A donor with 5 nuclei, in a field

An electron spin 1/2 has H = 70 Sᶻ + Σ A S·I (model values, MHz) with 1 × ³¹P (I = 1/2, A = 30) and 4 × ²⁹Si (I = 1/2, A = 1). Bound the lowest energy E at M = Sᶻ + Σ Iᶻ = 0 and 1.

Bounds are rounded outwards (lower ones down, upper ones up), and the pieces' minima and the coefficients in Hψ/ψ are rounded down. Gains and percentages come from the printed bounds.

A star of bonds has no sign problem, so by Perron–Frobenius each group's total spin K is maximal in the lowest state, K = (1/2, 2). Give each a piece A S·K + βSᶻ − μm, with m = Sᶻ + Kᶻ. These sum to H − μM if Σβ = 70 + μ, and then E ≥ μM + the sum of their minima. Their lower Breit–Rabi levels are −A/4 − μm − ½√(A²(K+½)² + 2Aβm + β²), or AK/2 ± β/2 − μm in the stretched states m = ±(K+½). With μ = 0, β = (67, 3) gives E ≥ −44.205 − 2.713 = −46.918 at every M.

Barta's bound is E ≥ min Hψ/ψ for any ψ > 0, with the off-diagonal elements made negative. View a group as 2K qubits with n up, and take ψ = Π zⁿ. To the diagonal energy, flip-flops add −Σ|A|z(2K − n)/2 with the electron up, and −Σ|A|n/(2z) with it down.

M = 0. The basis state Sᶻ = −1/2, Kᶻ = (1/2, 0) gives E ≤ −(70 + 30×1/2)/2 = −42.5. With μ = −0.5 the minima are:
  A = 30, β = 64, at m = 0: −7.5 − ½√(30² + 64²) ≥ −42.842
  A = 1, β = 5.5, at m = −1/2: −0.25 − 0.25 − ½√(2.5² − 5.5 + 5.5²) ≥ −3.284
So E ≥ −42.842 − 3.284 = −46.126. With z = (4.59, 4.59), Hψ/ψ is at least:
  electron up, Σn = 2: −51.53 + 83.85n₁ + 2.795n₂, least at (0, 2): −45.94
  electron down, Σn = 3: −26.5 − 18.268n₁ − 0.609n₂, least at (1, 2): −45.986
So E ≥ −45.986 by Barta. Diagonalizing 4 states certifies [−45.5988, −45.5987], with ⟨Kᶻ⟩ ≈ (0.46, 0.00).

M = 1. The basis state Sᶻ = −1/2, Kᶻ = (1/2, 1) gives E ≤ −(70 + 30×1/2 + 1×1)/2 = −43. With μ = −0.4 the minima are:
  A = 30, β = 65, at m = 0: −7.5 − ½√(30² + 65²) ≥ −43.295
  A = 1, β = 4.6, at m = 1/2: −0.25 + 0.2 − ½√(2.5² + 4.6 + 4.6²) ≥ −2.879
So E ≥ −43.295 − 2.879 − 0.4 = −46.574. With z = (4.688, 8.12), Hψ/ψ is at least:
  electron up, Σn = 3: −60.06 + 85.32n₁ + 4.56n₂, least at (0, 3): −46.38
  electron down, Σn = 4: −26.5 − 18.2n₁ − 0.562n₂, least at (1, 3): −46.386
So E ≥ −46.386 by Barta. Diagonalizing 4 states certifies [−46.0575, −46.0574], with ⟨Kᶻ⟩ ≈ (0.46, 1.00).

Each bound's distance from the upper end of E's enclosure, relative to that end's gain below the basis state. The last two bounds optimize a log ψ that is quadratic in the n's:
M | gain | pieces | Barta | quadratic, lower | quadratic, upper
0 | 3.0987 | 17% | 12% | −45.5988 (<0.01%) | −45.5987 (<0.01%)
1 | 3.0574 | 17% | 11% | −46.0575 (<0.01%) | −46.0574 (<0.01%)